LiHe₃⁸⁺ as a rhombus: a lower bound from the local energy of a combination of Slater functions

An electron moves around these fixed nuclei, with positions (x, y, z) in bohr:
  1: charge 3 at (0.328, 0, 0)
  2: charge 2 at (−0.716, 0, 0)
  3: charge 2 at (−0.194, 0.3, 0)
  4: charge 2 at (−0.194, −0.3, 0)
E is the ground-state energy. In atomic units, without the constant repulsion between the nuclei, H = −∇²/2 + V, where V is the sum over the nuclei of −(charge)/(distance from the nucleus). Write Δ for ∇².
A variational calculation with many Gaussians gives E ≈ −14.54 (computed). The task is to prove a lower bound without a basis set.

Terms that are alike share a coefficient, and are written as sums:
  Σ is over all the nuclei
  Σ_A is over nucleus 1
  Σ_B is over nucleus 2
  Σ_C is over nuclei 3 and 4
  Σ_K is over the pairs (1, 3) and (1, 4), 0.60 apart
  Σ_L is over the pairs (2, 3) and (2, 4), 0.60 apart
  Σ_M is over the pair (3, 4), 0.60 apart
  Σ_T is over the triple (1, 3, 4)
  Σ_U is over the triple (2, 3, 4)
Inside a sum, a, b and d are the electron's distances from the first, second and third nucleus. So |∇a| = 1 and Δa = 2/a, and c = ∇a·∇b is the cosine of the angle between the directions to the two nuclei. Also r² = x² + y² + z².

For a positive function P, which may have cusps but no kink across a surface, the local energy of φ = P is
  W = Hφ/φ = V − ΔP/(2P).
For any state ψ, integration by parts gives ⟨ψ|H − W|ψ⟩ = ∫|∇ψ − ψ∇φ/φ|²/2 ≥ 0, so E ≥ inf W (Barta's inequality). If P is a linear combination of fixed functions, W ≥ a given bound is one linear constraint on the coefficients for each point, so the best bound comes from linear programs, and needs no integrals. Only a few constraints are active. Adding a multiple of f to P changes W at the rate ((V − W)f − Δf/2)/P. The sum of these rates, weighted by the active constraints' Lagrange multipliers, is the rate at which the best bound starts to change, so it gives the coefficient's sign. The exception is an f that outgrows P far away, as a negative coefficient would then make P negative. Limits are for ε → 0⁺. Where W diverges, the constraint is that its leading coefficient is not negative, and the rates are those of that coefficient. The rates use the printed coefficients. Multipliers and optimized values are only computed. The multipliers add up to 1, apart from those where W diverges, and negligible ones are left out. “Proved” means that P > 0 and W ≥ the bound were verified for all configurations by interval arithmetic on boxes, with 1/r as a coordinate far away, and with each pole bounded through its coefficient. Proved bounds are rounded down, and the gaps and their percentages come from the bounds and E as printed.

Far away, W tends to −k²/2 if P falls off as exp(−kr), so the bound can only approach E if k ≤ √(−2E) ≈ 5.39. Start with equal orbitals on all the nuclei, P = Σ(exp(−4.9a)). At a nucleus, W has a pole with coefficient 4.9/P minus the charge. For one nucleus of each kind:
  nucleus 1: P ≈ 1.111, coefficient 1.410
  nucleus 2: P ≈ 1.111, coefficient 2.410
  nucleus 3: P ≈ 1.158, coefficient 2.231
No pole is negative, and E ≥ −21.4 is proved, which leaves a gap of 6.9 to the computed E. W is lowest at (0, 0, 0), 0.33 from nucleus 1, which is constraint (1).

Each new term comes from a scan of simple ones, with exponents and constants sized from the variational calculation. Every candidate in turn is added, with all the coefficients roughly optimized, and is set aside if that fails or makes them very large. One of the rest is picked by how close its bound comes to the computed E, with a penalty for a long formula. The other candidates shown are sampled afterwards, favouring those that gain, but leaving out any that beat it or nearly tie. Pairs of the candidates shown are tried too, though some may be skipped. A pair is kept only if it looks clearly better than those tried that include the term picked and have no tiny coefficient. The search also tries dropping a term that it added earlier. These tries are reported only when they are adopted.

Round 1. About 110 candidates are tried for a term βf, including these:
  f = Σ_M((a − b)² exp(−2.45a − 2.45b)), Δf = Σ_M((4(a − b)/a − 4.9(a − b)²/a − 4(a − b)/b − 4.9(a − b)²/b + 4(1 − c) + 12.005(1 + c)(a − b)²) exp(−2.45a − 2.45b)).
  f = Σ_L(b exp(−4.9a)), Δf = Σ_L((2/b − 9.8b/a + 24.01b − 9.8c) exp(−4.9a)). It outgrows P far away, so β ≥ 0.
  f = Σ_T(exp(−1.7a − 1.7b − 1.7d)).
  f = Σ_M(exp(−2.45a − 2.45b)), Δf = Σ_M((−4.9/a − 4.9/b + 12.005(1 + c)) exp(−2.45a − 2.45b)).
  f = Σ_C(exp(−4.9a)), Δf = Σ_C((24.01 − 9.8/a) exp(−4.9a)).
  f = Σ_A(a² exp(−4.9a)), Δf = Σ_A((6 − 29.4a + 24.01a²) exp(−4.9a)). It outgrows P far away, so β ≥ 0.
  f = Σ_K(exp(−3.92a − 0.98b)), Δf = Σ_K((−7.84/a − 1.96/b + 0.9604(17 + 8c)) exp(−3.92a − 0.98b)).
With all the coefficients optimized again:
  f | rate at (1) | best β | bound
  Σ_M((a − b)² exp(−2.45a − 2.45b)) | −0.85 | −5.6 | −18.6
  Σ_L(b exp(−4.9a)) | −0.27 | no gain (meaning under about 1% of what is left to gain)
  Σ_T(exp(−1.7a − 1.7b − 1.7d)) | 3.8 | 5.8 | −18.5
  Σ_M(exp(−2.45a − 2.45b)) | 2.5 | 1.7 | −20.1
  Σ_C(exp(−4.9a)) | −0.041 | no gain
  Σ_A(a² exp(−4.9a)) | 0.12 | 2.4 | −21.2
  Σ_K(exp(−3.92a − 0.98b)) | 4.6 | 0.47 | −20.3
Keep Σ_T(exp(−1.7a − 1.7b − 1.7d)), so that P = Σ(exp(−4.9a)) + β Σ_T(exp(−1.7a − 1.7b − 1.7d)).
With β = 6, E ≥ −18.5 is proved, which leaves a gap of 4.0.
At the optimum, the active constraint is:
  (1) (−0.45, 0, 0), 0.27 from nucleus 2: multiplier 1

Round 2. About 110 candidates are tried for a term γf, including these:
  f = Σ_A(exp(−4.9a)/(1 + a)), Δf = Σ_A((−9.8/(a(1 + a)) + 24.01/(1 + a) − 2/(a(1 + a)²) + 9.8/(1 + a)² + 2/(1 + a)³) exp(−4.9a)).
  f = Σ_B(a exp(−10a)), Δf = Σ_B((2/a − 40 + 100a) exp(−10a)).
  f = Σ_L((b − a) exp(−4.9b)), Δf = Σ_L((−2/a + 2/b − 9.8(b − a)/b + 9.8(c − 1) + 24.01(b − a)) exp(−4.9b)).
  f = Σ_B(a exp(−15a)), Δf = Σ_B((2/a − 60 + 225a) exp(−15a)).
  f = Σ_L((a − b)² exp(−2.45a − 2.45b)), Δf = Σ_L((4(a − b)/a − 4.9(a − b)²/a − 4(a − b)/b − 4.9(a − b)²/b + 4(1 − c) + 12.005(1 + c)(a − b)²) exp(−2.45a − 2.45b)).
With all the coefficients optimized again:
  f | rate at (1) | best γ | bound
  Σ_A(exp(−4.9a)/(1 + a)) | −0.14 | no gain
  Σ_B(a exp(−10a)) | 0.15 | 2.3 | −18.2
  Σ_L((b − a) exp(−4.9b)) | 2.6 | 0.81 | −16.4
  Σ_B(a exp(−15a)) | −0.083 | −5.7 | −17.9
  Σ_L((a − b)² exp(−2.45a − 2.45b)) | −1.1 | −2.8 | −15.9
Keep Σ_L((a − b)² exp(−2.45a − 2.45b)), so that P = Σ(exp(−4.9a)) + β Σ_T(exp(−1.7a − 1.7b − 1.7d)) + γ Σ_L((a − b)² exp(−2.45a − 2.45b)).
With γ = −3 and β = 5, E ≥ −15.9 is proved, which leaves a gap of 1.4.
At the optimum, the active constraints are:
  (1) (0.31, 0.42, 0), 0.42 from nucleus 1: multiplier 0.77
  (2) (−0.63, 0, 0.26), 0.27 from nucleus 2: multiplier 0.23

Round 3. So far k = 4.9. Try other values in P = Σ(exp(−ka)) + β Σ_T(exp(−ka/3 − kb/3 − kd/3)) + γ Σ_L((a − b)² exp(−0.5ka − 0.5kb)), with k/3 rounded up to two digits, optimizing the coefficients for each:
  k = 3.8: −18.68
  k = 4.3: −16.30
  k = 4.6: −15.54
  k = 4.9: −15.86
  k = 5: −15.98
  k = 5.3: −16.80
Keep k = 4.6, so that P = Σ(exp(−4.6a)) + β Σ_T(exp(−1.6a − 1.6b − 1.6d)) + γ Σ_L((a − b)² exp(−2.3a − 2.3b)).
With γ = −2.5 and β = 4.3, E ≥ −15.55 is proved, which leaves a gap of 1.0.
At the optimum, the active constraints are:
  (1) (0.27, 0.22, 0), 0.23 from nucleus 1: multiplier 0.91
  (2) (−0.597, 0, 0.094), 0.15 from nucleus 2: multiplier 0.09

Round 4. About 110 candidates are tried for a term δf, including these:
  f = Σ_B(exp(−4.6a)), Δf = Σ_B((21.16 − 9.2/a) exp(−4.6a)).
  f = Σ_A(a² exp(−4.6a)), Δf = Σ_A((6 − 27.6a + 21.16a²) exp(−4.6a)). It outgrows P far away, so δ ≥ 0.
  f = Σ_U((a + b + d) exp(−1.6a − 1.6b − 1.6d)).
  f = Σ_A(a³ exp(−4.6a)), Δf = Σ_A((12a − 36.8a² + 21.16a³) exp(−4.6a)). It outgrows P far away, so δ ≥ 0.
  f = Σ_C(exp(−4.6a)/(1 + a)), Δf = Σ_C((−9.2/(a(1 + a)) + 21.16/(1 + a) − 2/(a(1 + a)²) + 9.2/(1 + a)² + 2/(1 + a)³) exp(−4.6a)).
  f = Σ_K(exp(−5a − 5b)), Δf = Σ_K((−10/a − 10/b + 50 + 50c) exp(−5a − 5b)).
  f = Σ_L((b² − a²) exp(−10b)), Δf = Σ_L((20a²/b − 60b − 100a² + 40ac + 100b²) exp(−10b)).
With all the coefficients optimized again:
  f | rates at (1), (2) | weighted sum | best δ | bound
  Σ_B(exp(−4.6a)) | −0.13, 7.3 | 0.54 | 0.43 | −15.42
  Σ_A(a² exp(−4.6a)) | −0.28, −0.13 | −0.27 | no gain
  Σ_U((a + b + d) exp(−1.6a − 1.6b − 1.6d)) | −0.40, −0.18 | −0.38 | −0.18 | −15.50
  Σ_A(a³ exp(−4.6a)) | −0.23, −0.096 | −0.22 | no gain
  Σ_C(exp(−4.6a)/(1 + a)) | −1.1, −2.1 | −1.2 | −0.36 | −15.20
  Σ_K(exp(−5a − 5b)) | 0.19, −0.077 | 0.17 | 0.19 | −15.52
  Σ_L((b² − a²) exp(−10b)) | 0.20, 0.039 | 0.19 | 0.40 | −15.46
Keep Σ_C(exp(−4.6a)/(1 + a)), so that P = Σ(exp(−4.6a)) + β Σ_T(exp(−1.6a − 1.6b − 1.6d)) + γ Σ_L((a − b)² exp(−2.3a − 2.3b)) + δ Σ_C(exp(−4.6a)/(1 + a)).
With δ = −0.36, γ = −2 and β = 4.4, E ≥ −15.21 is proved, which leaves a gap of 0.67.
At the optimum, the active constraints are:
  (1) (0.29, 0.28, 0), 0.28 from nucleus 1: multiplier 0.89
  (2) (−0.28, 0.35, 0), 0.099 from nucleus 3: multiplier 0.06
  (3) (−0.44, 0, 0.26), 0.38 from nucleus 2: multiplier 0.05

Round 5. About 110 candidates are tried for a term ηf, including these:
  f = Σ_B(a exp(−4.6a)), Δf = Σ_B((2/a − 18.4 + 21.16a) exp(−4.6a)). It outgrows P far away, so η ≥ 0.
  f = Σ_K((a² − b²) exp(−10a)), Δf = Σ_K((−60a + 20b²/a + 100a² − 100b² + 40bc) exp(−10a)).
  f = Σ_K((a − b) exp(−4.6a)), Δf = Σ_K((2/a − 2/b − 18.4 + 9.2b/a + 21.16a − 21.16b + 9.2c) exp(−4.6a)).
  f = Σ_K(exp(−7.5a − 7.5b)), Δf = Σ_K((−15/a − 15/b + 112.5(1 + c)) exp(−7.5a − 7.5b)).
  f = Σ_L(a exp(−4.6b)), Δf = Σ_L((2/a − 9.2a/b + 21.16a − 9.2c) exp(−4.6b)). It outgrows P far away, so η ≥ 0.
  f = Σ_K(ab exp(−7.5a − 7.5b)), Δf = Σ_K((2a/b + 2b/a − 15a(2 + c) − 15b(2 + c) + 2c + 112.5ab(1 + c)) exp(−7.5a − 7.5b)).
  f = Σ_K(ab exp(−5a − 5b)), Δf = Σ_K((2a/b + 2b/a − 10a(2 + c) − 10b(2 + c) + 2c + 50ab(1 + c)) exp(−5a − 5b)).
With all the coefficients optimized again:
  f | rates at (1), (2), (3) | weighted sum | best η | bound
  Σ_B(a exp(−4.6a)) | −0.077, −0.61, 0.45 | −0.083 | no gain
  Σ_K((a² − b²) exp(−10a)) | 1.2, −0.0098, −0.0072 | 1.1 | 0.091 | −15.12
  Σ_K((a − b) exp(−4.6a)) | 0.78, −0.10, −0.0078 | 0.69 | 0.16 | −15.08
  Σ_K(exp(−7.5a − 7.5b)) | −0.070, −0.12, −0.015 | −0.070 | −0.68 | −15.17
  Σ_L(a exp(−4.6b)) | −0.54, 4.8, −1.4 | −0.26 | no gain
  Σ_K(ab exp(−7.5a − 7.5b)) | 0.0040, 0.0013, −0.0030 | 0.0035 | 7.3 | −15.18
  Σ_K(ab exp(−5a − 5b)) | 0.045, −0.029, −0.014 | 0.038 | 4.6 | −15.05
Keep Σ_K(ab exp(−5a − 5b)), so that P = Σ(exp(−4.6a)) + β Σ_T(exp(−1.6a − 1.6b − 1.6d)) + γ Σ_L((a − b)² exp(−2.3a − 2.3b)) + δ Σ_C(exp(−4.6a)/(1 + a)) + η Σ_K(ab exp(−5a − 5b)).
With η = 5, δ = −0.28, γ = −2.5 and β = 4, E ≥ −15.07 is proved, which leaves a gap of 0.53.
At the optimum, the active constraints are:
  (1) (−0.22, 0.32, 0.31), 0.31 from nucleus 3: multiplier 0.981
  (2) (−0.62, 0, 0.19), 0.21 from nucleus 2: multiplier 0.01
  (3) (0.24, 0, 0), 0.088 from nucleus 1: multiplier 0.009

Round 6. About 110 candidates are tried for a term ζf, including these:
  f = Σ_A(a exp(−10a)), Δf = Σ_A((2/a − 40 + 100a) exp(−10a)).
  f = exp(−10√(0.2 + r²)), Δf = (100r²/(0.2 + r²) + 10r²/((0.2 + r²)√(0.2 + r²)) − 30/√(0.2 + r²)) exp(−10√(0.2 + r²)).
  f = Σ_K(b exp(−4.6a)), Δf = Σ_K((2/b − 9.2b/a + 21.16b − 9.2c) exp(−4.6a)). It outgrows P far away, so ζ ≥ 0.
  f = Σ_M(exp(−2.3a − 2.3b)/(a + b)), Δf = Σ_M((−4.6/(a(a + b)) − 4.6/(b(a + b)) + 10.58(1 + c)/(a + b) − 2/(a(a + b)²) − 2/(b(a + b)²) + 9.2(1 + c)/(a + b)² + 4(1 + c)/(a + b)³) exp(−2.3a − 2.3b)).
  f = Σ_A(exp(−4.6a)), Δf = Σ_A((21.16 − 9.2/a) exp(−4.6a)).
  f = Σ_L(ab exp(−2.3a − 2.3b)), Δf = Σ_L((2a/b + 2b/a − 4.6a(2 + c) − 4.6b(2 + c) + 2c + 10.58ab(1 + c)) exp(−2.3a − 2.3b)). It outgrows P far away, so ζ ≥ 0.
With all the coefficients optimized again:
  f | rates at (1), (2), (3) | weighted sum | best ζ | bound
  Σ_A(a exp(−10a)) | −0.028, −0.0038, 0.49 | −0.023 | no gain
  exp(−10√(0.2 + r²)) | −0.025, −0.016, −0.054 | −0.025 | −4.3 | −14.95
  Σ_K(b exp(−4.6a)) | −0.35, −0.16, 1.0 | −0.34 | no gain
  Σ_M(exp(−2.3a − 2.3b)/(a + b)) | −0.73, −1.1, −1.8 | −0.74 | −0.11 | −15.01
  Σ_A(exp(−4.6a)) | −0.40, −0.22, 5.9 | −0.34 | no gain
  Σ_L(ab exp(−2.3a − 2.3b)) | 0.18, −0.40, −0.59 | 0.17 | 0.13 | −15.04
Keep exp(−10√(0.2 + r²)), so that P = Σ(exp(−4.6a)) + β Σ_T(exp(−1.6a − 1.6b − 1.6d)) + γ Σ_L((a − b)² exp(−2.3a − 2.3b)) + δ Σ_C(exp(−4.6a)/(1 + a)) + η Σ_K(ab exp(−5a − 5b)) + ζ exp(−10√(0.2 + r²)).
With ζ = −4.3, η = 5, δ = −0.29, γ = −2.5 and β = 4.2, E ≥ −14.96 is proved, which leaves a gap of 0.42.

In all, P = Σ(exp(−4.6a)) + 4.2 Σ_T(exp(−1.6a − 1.6b − 1.6d)) − 2.5 Σ_L((a − b)² exp(−2.3a − 2.3b)) − 0.29 Σ_C(exp(−4.6a)/(1 + a)) + 5 Σ_K(ab exp(−5a − 5b)) − 4.3 exp(−10√(0.2 + r²))
gives E ≥ −14.96. The gap is 2.9% of the binding energy, −E.